One electron on the bare nuclei of glycine

The 10 nuclei of C₂H₅NO₂ are fixed by this idealized Z-matrix, in bohr and degrees:
N1
C2 N1 2.8
C3 C2 2.9 N1 111
O4 C3 2.3 C2 127 N1 0
O5 C3 2.55 C2 113 N1 180
H6 N1 1.95 C2 108 C3 55
H7 N1 1.95 C2 108 C3 −55
H8 C2 2.05 N1 109 H6 −65
H9 C2 2.05 N1 109 H6 175
H10 O5 1.85 C3 104 C2 180
One nonrelativistic electron in ℝ³ has H = −½Δ − Σ Zᵢ/rᵢ in atomic units. We enclose the deepest levels of this ion, C₂H₅NO₂³⁹⁺.

Bounds are rounded outwards (lower ones down, upper ones up). Percentages come from the printed numbers.

Near a nucleus Z, the other 9 attract by Φ + U₁ + U₂ + …, where the multipole Uₗ has the angular mean square (Mₗrˡ)²/(2l+1), so M₁ is the field. Its 1s level should be near e = −Z²/2 − Φ. Distances are shown rounded, but all sums use them unrounded.
N1: Φ = 6/2.8 + 6/4.70 + 8/5.34 + 8/6.97 + 2×1/1.95 + 2×1/3.97 + 1/8.19 ≈ 7.715, so e ≈ −32.215. The fields, 0.77 from C2, 0.28 from O4, 0.27 from C3, 0.26 from H6 and 5 more, combine to M₁ = 1.44; M₂ = 0.239 and M₃ = 0.179.
C2: Φ = 7/2.8 + 6/2.9 + 8/4.66 + 8/4.55 + 2×1/3.88 + 2×1/2.05 + 1/6.08 ≈ 9.700, so e ≈ −27.700. The fields, 0.89 from N1, 0.71 from C3, 0.39 from O5, 0.37 from O4 and 5 more, combine to M₁ = 1.14; M₂ = 0.299 and M₃ = 0.248.
C3: Φ = 7/4.70 + 6/2.9 + 8/2.3 + 8/2.55 + 2×1/4.97 + 2×1/4.06 + 1/3.49 ≈ 11.356, so e ≈ −29.356. The fields, 1.5 from O4, 1.2 from O5, 0.71 from C2, 0.32 from N1 and 5 more, combine to M₁ = 0.398; M₂ = 0.794 and M₃ = 0.452.
O4: Φ = 7/5.34 + 6/4.66 + 6/2.3 + 8/4.20 + 2×1/5.06 + 2×1/5.93 + 1/4.15 ≈ 8.083, so e ≈ −40.083. The fields, 1.1 from C3, 0.45 from O5, 0.28 from C2, 0.25 from N1 and 5 more, combine to M₁ = 1.99; M₂ = 0.592 and M₃ = 0.222.
O5: Φ = 7/6.97 + 6/4.55 + 6/2.55 + 8/4.20 + 2×1/7.36 + 2×1/5.05 + 1/1.85 ≈ 7.788, so e ≈ −39.788. The fields, 0.92 from C3, 0.45 from O4, 0.29 from H10, 0.29 from C2 and 5 more, combine to M₁ = 1.72; M₂ = 0.461 and M₃ = 0.196.

Cutting space into disjoint balls and their exterior, with Neumann conditions, lowers every level. For a nucleus alone in a ball of radius d, the slopes of hydrogen's regular s and p solutions at Zd give floors, in units of Z²: O (d = 0.9) has its first two levels above −0.501×64 and −0.167×64; N (d = 0.8) has its first two levels above −0.503×49 and −0.181×49; C (d = 0.8) has its first two levels above −0.509×36 and −0.193×36; H (d = 0.5) has no level under −3.056. In C3's ball the others attract by at most Σ Z/(distance − 0.8) ≈ 7/3.90 + 6/2.1 + 8/1.5 + 8/1.75 + 2×1/4.17 + 2×1/3.26 + 1/2.69, which rounds up to 16.1. The exterior's potential is harmonic, so it is lowest on some ball's surface. For each ball, here are that attraction, the floors under its first two levels, and the floor under the potential on its surface.
ball | others | first | second | surface
N1 | 10.2 | −34.9 | −19.1 | −19.0
C2 | 13.1 | −31.5 | −20.1 | −20.6
C3 | 16.1 | −34.5 | −23.1 | −23.6
O4 | 11.1 | −43.2 | −21.8 | −20.0
O5 | 10.7 | −42.8 | −21.4 | −19.6
H10 (the worst H) | 12.7 | −15.8 | – | −14.7
So at most 5 levels lie under ρ = −23.6, set by C3's surface, and the ground energy is at least −43.2, against −800 for the united atom.

With that count, Temple's lower bound lies about σ²/(−23.6 − e) under the energy of a trial function with variance σ². A plain 1s has σ² ≈ M₁²/Z² + 9M₂²/2Z⁴ + 45M₃²/Z⁶. The factor 1 + Σ Uₗ(1/(lZ²) + r/((l+1)Z)), over l ≤ L, cancels those multipoles and gains about 9M₁²/4Z⁴ + 15M₂²/2Z⁶ + 525M₃²/8Z⁸.
N1: σ² ≈ 1.44²/49 + 0.239²/534 + 0.179²/2614 ≈ 0.042, and with every remainder bounded it is at most 0.043, costing 0.043/8.62 = 0.0050. Polarizing gains 0.0019 + 3.6×10⁻⁶ + 3.6×10⁻⁷, and leaves σ² ≤ 0.00021, 4.8×10⁻⁵, 3.3×10⁻⁵ for L = 1, 2, 3.
C2: σ² ≈ 1.14²/36 + 0.299²/288 + 0.248²/1037 ≈ 0.036, and with every remainder bounded it is at most 0.037, costing 0.037/4.10 = 0.0090. Polarizing gains 0.0023 + 1.4×10⁻⁵ + 2.4×10⁻⁶, and leaves σ² ≤ 0.00048, 0.00014, 5.7×10⁻⁵ for L = 1, 2, 3.
C3: σ² ≈ 0.398²/36 + 0.794²/288 + 0.452²/1037 ≈ 0.0068, and with every remainder bounded it is at most 0.0070, costing 0.0070/5.76 = 0.0012. Polarizing gains 0.00028 + 0.00010 + 8.0×10⁻⁶, and leaves σ² ≤ 0.0026, 0.00028, 3.5×10⁻⁵ for L = 1, 2, 3.
O4: σ² ≈ 1.99²/64 + 0.592²/910 + 0.222²/5825 ≈ 0.062, and with every remainder bounded it is at most 0.063, costing 0.063/16.5 = 0.0038. Polarizing gains 0.0022 + 1.0×10⁻⁵ + 1.9×10⁻⁷, and leaves σ² ≤ 0.00059, 5.1×10⁻⁵, 3.9×10⁻⁵ for L = 1, 2, 3.
O5: σ² ≈ 1.72²/64 + 0.461²/910 + 0.196²/5825 ≈ 0.046, and with every remainder bounded it is at most 0.047, costing 0.047/16.2 = 0.0029. Polarizing gains 0.0016 + 6.1×10⁻⁶ + 1.5×10⁻⁷, and leaves σ² ≤ 0.00035, 3.1×10⁻⁵, 2.2×10⁻⁵ for L = 1, 2, 3.

Lehmann's method treats the 5 functions together: if (H−λ)(H−ρ) is negative on the span of m of them, m levels lie between λ and ρ. Terms between sites are bounded by Cauchy–Schwarz. This and Ritz's upper bounds take 0.7 s of interval arithmetic. The table has each level's enclosure without polarization, its widths before rounding as L grows, and the best enclosure.
level | near | L=0 | widths at L=1, 2, 3 | best | width/Φ
1 | O4 | [−40.0864, −40.0825] | 4×10⁻⁵, 3×10⁻⁶, 2×10⁻⁶ | [−40.084776, −40.084773] | 4×10⁻⁵%
2 | O5 | [−39.7907, −39.7877] | 2×10⁻⁵, 2×10⁻⁶, 1×10⁻⁶ | [−39.789426, −39.789424] | 3×10⁻⁵%
3 | N1 | [−32.2204, −32.2154] | 2×10⁻⁵, 5×10⁻⁶, 3×10⁻⁶ | [−32.217363, −32.217358] | 6×10⁻⁵%
4 | C3 | [−29.3569, −29.3556] | 0.0004, 5×10⁻⁵, 7×10⁻⁶ | [−29.355995, −29.355987] | 7×10⁻⁵%
5 | C2 | [−27.7091, −27.7000] | 0.0001, 3×10⁻⁵, 1×10⁻⁵ | [−27.70234, −27.70232] | 0.0002%

The O levels spread over at least 0.295, from O4 up to O5. The C levels spread over at least 1.65, from C3 up to C2. To more digits C2's e is in [−27.7000455, −27.7000454], so level 5 lies between 0.00227 and 0.00230 below it. The balls' −43.2 was 7.8% too low.